One electron on the bare nuclei of acetone

The 10 nuclei of C₃H₆O are fixed by this idealized Z-matrix, in bohr and degrees:
C1
C2 C1 2.85
C3 C2 2.85 C1 116.5
O4 C2 2.3 C1 121.5 C3 180
H5 C1 2.05 C2 109.5 C3 −61
H6 C1 2.05 C2 109.5 C3 180
H7 C1 2.05 C2 109.5 C3 61
H8 C3 2.05 C2 109.5 C1 −61
H9 C3 2.05 C2 109.5 C1 180
H10 C3 2.05 C2 109.5 C1 61
One nonrelativistic electron in ℝ³ has H = −½Δ − Σ Zᵢ/rᵢ in atomic units. We enclose the deepest levels of this ion, C₃H₆O³¹⁺.

Bounds are rounded outwards (lower ones down, upper ones up). Percentages come from the printed numbers.

Near a nucleus Z, the other 9 attract by Φ + U₁ + U₂ + …, where the multipole Uₗ has the angular mean square (Mₗrˡ)²/(2l+1), so M₁ is the field. Its 1s level should be near e = −Z²/2 − Φ. Distances are shown rounded, but all sums use them unrounded.
C1: Φ = 6/2.85 + 6/4.85 + 8/4.50 + 3×1/2.05 + 2×1/5.34 + 1/6.57 ≈ 7.110, so e ≈ −25.110. The fields, 0.74 from C2, 0.39 from O4, 0.26 from C3, 0.24 from H5 and 5 more, combine to M₁ = 1.14; M₂ = 0.243 and M₃ = 0.206.
C2: Φ = 2×6/2.85 + 8/2.3 + 6×1/4.03 ≈ 9.178, so e ≈ −27.178. The fields, 1.5 from O4, 0.74 from C1, 0.74 from C3, 0.062 from H5 and 5 more, combine to M₁ = 0.566; M₂ = 0.708 and M₃ = 0.393.
C3: Φ = 6/4.85 + 6/2.85 + 8/4.51 + 2×1/5.34 + 1/6.57 + 3×1/2.05 ≈ 7.106, so e ≈ −25.106. The fields, 0.74 from C2, 0.39 from O4, 0.26 from C1, 0.24 from H8 and 5 more, combine to M₁ = 1.14; M₂ = 0.243 and M₃ = 0.206.
O4: Φ = 6/4.50 + 6/2.3 + 6/4.51 + 2×1/5.80 + 1/4.74 + 2×1/5.81 + 1/4.75 ≈ 6.382, so e ≈ −38.382. The fields, 1.1 from C2, 0.30 from C1, 0.29 from C3, 0.045 from H6 and 5 more, combine to M₁ = 1.78; M₂ = 0.580 and M₃ = 0.221.

Cutting space into disjoint balls and their exterior, with Neumann conditions, lowers every level. For a nucleus alone in a ball of radius d, the slopes of hydrogen's regular s and p solutions at Zd give floors, in units of Z²: O (d = 1) has its first two levels above −0.501×64 and −0.159×64; C (d = 0.9) has its first two levels above −0.504×36 and −0.183×36; H (d = 0.6) has no level under −2.557. In C2's ball the others attract by at most Σ Z/(distance − 0.9) ≈ 2×6/1.95 + 8/1.4 + 6×1/3.13, which rounds up to 13.8. The exterior's potential is harmonic, so it is lowest on some ball's surface. For each ball, here are that attraction, the floors under its first two levels, and the floor under the potential on its surface.
ball | others | first | second | surface
C1, C3 | 10.1 | −28.3 | −16.7 | −16.8
C2 | 13.8 | −32.0 | −20.4 | −20.5
O4 | 9.5 | −41.6 | −19.7 | −17.5
H5 (the worst H) | 10.0 | −12.6 | – | −11.7
So at most 4 levels lie under ρ = −20.5, set by C2's surface, and the ground energy is at least −41.6, against −512 for the united atom.

With that count, Temple's lower bound lies about σ²/(−20.5 − e) under the energy of a trial function with variance σ². A plain 1s has σ² ≈ M₁²/Z² + 9M₂²/2Z⁴ + 45M₃²/Z⁶. The factor 1 + Σ Uₗ(1/(lZ²) + r/((l+1)Z)), over l ≤ L, cancels those multipoles and gains about 9M₁²/4Z⁴ + 15M₂²/2Z⁶ + 525M₃²/8Z⁸.
C1: σ² ≈ 1.14²/36 + 0.243²/288 + 0.206²/1037 ≈ 0.036, and with every remainder bounded it is at most 0.037, costing 0.037/4.61 = 0.0080. Polarizing gains 0.0023 + 9.5×10⁻⁶ + 1.7×10⁻⁶, and leaves σ² ≤ 0.00046, 0.00012, 6.3×10⁻⁵ for L = 1, 2, 3.
C2: σ² ≈ 0.566²/36 + 0.708²/288 + 0.393²/1037 ≈ 0.011, and with every remainder bounded it is at most 0.011, costing 0.011/6.68 = 0.0016. Polarizing gains 0.00056 + 8.1×10⁻⁵ + 6.0×10⁻⁶, and leaves σ² ≤ 0.0021, 0.00023, 3.6×10⁻⁵ for L = 1, 2, 3.
C3: σ² ≈ 1.14²/36 + 0.243²/288 + 0.206²/1037 ≈ 0.036, and with every remainder bounded it is at most 0.037, costing 0.037/4.61 = 0.0080. Polarizing gains 0.0023 + 9.5×10⁻⁶ + 1.7×10⁻⁶, and leaves σ² ≤ 0.00046, 0.00012, 6.2×10⁻⁵ for L = 1, 2, 3.
O4: σ² ≈ 1.78²/64 + 0.580²/910 + 0.221²/5825 ≈ 0.050, and with every remainder bounded it is at most 0.050, costing 0.050/17.9 = 0.0028. Polarizing gains 0.0017 + 9.6×10⁻⁶ + 1.9×10⁻⁷, and leaves σ² ≤ 0.00053, 3.8×10⁻⁵, 2.6×10⁻⁵ for L = 1, 2, 3.

Lehmann's method treats the 4 functions together: if (H−λ)(H−ρ) is negative on the span of m of them, m levels lie between λ and ρ. Terms between sites are bounded by Cauchy–Schwarz. This and Ritz's upper bounds take 0.4 s of interval arithmetic. The table has each level's enclosure without polarization, its widths before rounding as L grows, and the best enclosure.
level | near | L=0 | widths at L=1, 2, 3 | best | width/Φ
1 | O4 | [−38.3844, −38.3815] | 3×10⁻⁵, 2×10⁻⁶, 1×10⁻⁶ | [−38.383325, −38.383323] | 3×10⁻⁵%
2 | C2 | [−27.1800, −27.1783] | 0.0003, 3×10⁻⁵, 6×10⁻⁶ | [−27.178982, −27.178975] | 8×10⁻⁵%
3 | C1 | [−25.1182, −25.1101] | 0.0001, 2×10⁻⁵, 1×10⁻⁵ | [−25.11250, −25.11247] | 0.0004%
4 | C3 | [−25.1140, −25.1059] | 0.0001, 2×10⁻⁵, 1×10⁻⁵ | [−25.10824, −25.10822] | 0.0003%

Only the rounding of the Z-matrix makes Φ differ within {C1, C3}, which symmetry would make equivalent. The C levels spread over at least 2.07, from C2 up to C3. To more digits C3's e is in [−25.1059443, −25.1059442], so level 4 lies between 0.00227 and 0.00230 below it. The balls' −41.6 was 8.4% too low.